Is there a bond in the 4dσ state of OHe⁹⁺?

An electron in ℝ³ has H = −½Δ − 8/r_A − 2/r_B in atomic units, with A and B fixed R apart. In ξ = (r_A+r_B)/R and η = (r_B−r_A)/R, the level that becomes 4d in the united atom, 4dσ, has axial angular momentum m = 0, one node in ξ and 2 nodes in η. With its energy E(R), does W = E + 16/R have a well, or dip under its limit at infinite R?

Bounds are rounded outwards (lower ones down, upper ones up), with distances after "good to" rounded up. The percentage and the limit on t come from the printed numbers, and are rounded down.

2sσ, 3pσ and 4dσ never cross, so at large R they end at −8 (n = 2 on A), −32/9 (n = 3 on A) and −2 (n = 4 on A), 4dσ with parabolic numbers n₁ = 1, n₂ = 2. There W ≈ −2 + 14/R − 3/(2R²) + 9/(4R³) (uncertified), which repels at long range through the charges 2 and 7 of the fragments.

With E = −2p²/R², 2r_Ar_B(H−E) is the sum of X = −∂(ξ²−1)∂ + p²(ξ²−1) − 10Rξ on ξ > 1 and Y = −∂(1−η²)∂ + p²(1−η²) − 6Rη on |η| < 1. X's second eigenvalue α and Y's third β grow with p and cancel at the level, so 4dσ lies above a trial energy exactly when α + β > 0 there. On Laguerre and Legendre series, X and Y are diagonal plus a sum of squares. Dropping the squares beyond a cut gives exact floors under α and β, and zeroing the coefficients beyond it gives ceilings. At R = 40, cuts at N Laguerre and L Legendre terms give:
N | L | W ≥ | W ≤ | above −2?
3 | 16 | −3.782 | −1.216 | undecided
3 | 18 | −2.827 | −1.389 | undecided
3 | 20 | −1.879 | −1.516 | yes
3 | 23 | −1.749 | −1.618 | yes
3 | 26 | −1.664 | −1.646 | yes
3 | 29 | −1.652 | −1.650 | yes

By the virial theorem the product RE falls as R grows, with slope −⟨−½Δ⟩. So a floor under E at R keeps W ≥ −2 inwards as far as (RE + 16)/(−2). From R = 40:
E(40) ≥ −2.06, so RW ≥ 40×(−2.06) + 16 = −66.4, good to 33.2.
E(33.2) ≥ −2.07, so RW ≥ 33.2×(−2.07) + 16 = −52.724, good to 26.4.
E(26.4) ≥ −2.08, so RW ≥ 26.4×(−2.08) + 16 = −38.912, good to 19.5.
E(19.5) ≥ −2.11, so RW ≥ 19.5×(−2.11) + 16 = −25.145, good to 12.6.
E(12.6) ≥ −2.17, so RW ≥ 12.6×(−2.17) + 16 = −11.342, good to 5.7.
E(5.7) ≥ −2.39, so RW ≥ 5.7×(−2.39) + 16 = 2.377, which isn't negative.
These 6 steps (40 ms) prove W ≥ −2 for all R ≤ 40. They exclude neither a well above −2 nor one beyond 40. The 14/R alone would allow steps of 14/2 ≈ 7; the first is 6.8, and the shortest but the last 6.8.

At R = 40, E ≤ −2.0509 lies at least 0.0509 under −2, which is at least 12.7% of the repulsion 16/40. Multiplying both charges by t and dividing R by t multiplies E by t² and the repulsion by t³, so 4dσ would dip under its limit for t < 0.127.